Hydrogen at the focus of a hard spheroid

Let r₁ and r₂ be the distances from z = −1.5 and z = 1.5 on the axis. An electron is kept to r₁ + r₂ < 4.5, with ψ = 0 on the boundary and H = −½∇² − 1/r₂, in atomic units. Enclose E, the lowest level with L_z = 2, in the 3D continuum.

Bounds are rounded outwards (lower ones down, upper ones up), as are the least and greatest ratios before they are added. Gaps come from the printed numbers.

Removing the wall gives E ≥ −1/18. The ball of radius 0.75 about the nucleus fits inside, so a local-energy bound in it gives E ≤ 27.35. The ball of radius 3.75 contains the cavity, so a local-energy bound in it gives E ≥ 0.73720.

With ξ, η = (r₁ ± r₂)/3 and ψ = (x + iy)² f(ξ)g(η), 2r₁r₂(H − ε)ψ/ψ = α(ξ) + β(η), where
  αf = (1 − ξ²)f″ − 6ξf′ − (4.5εξ² + 3ξ)f,
  βg = (η² − 1)g″ + 6ηg′ + (4.5εη² − 3η)g.
For positive f and g that vanish at the wall, min α + min β ≥ 0 proves E ≥ ε, and max α + max β ≤ 0 proves E ≤ ε, since (H − ε)ψ/ψ then has one sign (Barta). Put ξ = 1 + ½t in f and η = 1 − 2t in g, with derivatives in t from now on. When a quotient's numerator and denominator are expanded in t^j(1 − t)^(n − j), it is a weighted mean of the ratios of their coefficients.

At ε = 4.5:
  αf = −(4t + t²)f″ − (12 + 6t)f′ − (23.25 + 21.75t + 5.0625t²)f, and a finite α needs f″(1) = −(18/5)f′(1),
  f = (1 − t)(19 − 19t + 5t²) = 19 − 38t + 24t² − 5t³,
  α = (14.25 − 55.5t + 80.8125t² − 12.5625t³ − 25.3125t⁴)/(19 − 19t + 5t²),
  with ratios 14.25/19 ≈ 0.750, 1.5/57 ≈ 0.026, −0.1875/62 ≈ −0.003, 39.5625/29 ≈ 1.364, 1.6875/5 ≈ 0.338.
  βg = −(t − t²)g″ − (3 − 6t)g′ + (17.25 − 75t + 81t²)g,
  g = 2 + 10t − 3t² − 14t³ − 4t⁴ + 8t⁵ + 7t⁶ − 5t⁷,
  β = (4.5 + 106.5t − 471.75t² + 553.5t³ + 314t⁴ − 632t⁵ − 26.25t⁶ − 383.25t⁷ + 942t⁸ − 405t⁹)/(2 + 10t − 3t² − 14t³ − 4t⁴ + 8t⁵ + 7t⁶ − 5t⁷),
  with ratios 4.5/2 ≈ 2.250, 147/28 ≈ 5.250, 542.25/149 ≈ 3.639, 611.25/413 ≈ 1.480, 259.25/661 ≈ 0.392, 751.25/625 ≈ 1.202, 1486.5/342 ≈ 4.346, 425.75/103 ≈ 4.133, 50/16 ≈ 3.125, 2.25/1 ≈ 2.250.
Since −0.01 + 0.39 > 0, E ≥ 4.5.

At ε = 5.3:
  αf = −(4t + t²)f″ − (12 + 6t)f′ − (26.85 + 25.35t + 5.9625t²)f,
  f = (1 − t)(18 − 16t + 2t² + t³) = 18 − 34t + 18t² − t³ − t⁴,
  α = (−75.3 + 9.3t + 88.575t² − 18.15t³ − 37.275t⁴ − 5.9625t⁵)/(18 − 16t + 2t² + t³),
  with ratios −75.3/18 ≈ −4.183, −367.2/74 ≈ −4.962, −627.225/118 ≈ −5.315, −449.625/91 ≈ −4.941, −147.15/34 ≈ −4.328, −38.8125/5 ≈ −7.763.
  βg = −(t − t²)g″ − (3 − 6t)g′ + (20.85 − 89.4t + 95.4t²)g,
  g = 2 + 12t + 14t² − 36t³ − 67t⁴ + 141t⁵ − 78t⁶ + 13t⁷,
  β = (5.7 + 31.4t + 145.9t² − 113.4t³ − 4189.95t⁴ + 16289.25t⁵ − 26590.5t⁶ + 21787.65t⁷ − 8603.4t⁸ + 1240.2t⁹)/(2 + 12t + 14t² − 36t³ − 67t⁴ + 141t⁵ − 78t⁶ + 13t⁷),
  with ratios 5.7/2 ≈ 2.850, 82.7/30 ≈ 2.757, 602.3/182 ≈ 3.309, 2265.9/566 ≈ 4.003, 670.15/935 ≈ 0.717, 1661.2/848 ≈ 1.959, 1742.7/426 ≈ 4.091, 299.45/117 ≈ 2.559, 51.05/17 ≈ 3.003, 2.85/1 ≈ 2.850.
Since −4.18 + 4.10 < 0, E ≤ 5.3.

Polynomials fitted to flatten α and β do better, and are checked exactly. Numerical solutions guide the fits and each ε. The ranges are taken at ε ≈ E, and gaps are relative to the rise 4.97 above the free level.
degree | range of α | range of β | lower | upper | relative gap | seconds
2 | 32 | 9.4 | 3.1 | 10.5 | 1.5 | 0.2
3 | 1.3 | 6.7 | 4.4 | 7.0 | 0.52 | 0.2
4 | 0.73 | 2.0 | 4.72 | 5.21 | 0.099 | 0.1
6 | 0.0049 | 0.21 | 4.902 | 4.939 | 0.0074 | 0.1
8 | 1.9e-5 | 0.013 | 4.9183 | 4.9206 | 4.6e-4 | 0.2
11 | 2.2e-9 | 1.4e-4 | 4.919406 | 4.919429 | 4.6e-6 | 0.2
15 | 1.6e-14 | 7.1e-8 | 4.919417142 | 4.919417155 | 2.6e-9 | 0.2
α and β approach the separation constants −2.409 and 2.409 (uncertified).

Varying the wall's ξ:
wall's ξ | lower | upper
1.35 | 7.601626 | 7.601628
1.5 | 4.919417 | 4.919418
1.7 | 3.153867 | 3.153868
1.9 | 2.200141 | 2.200142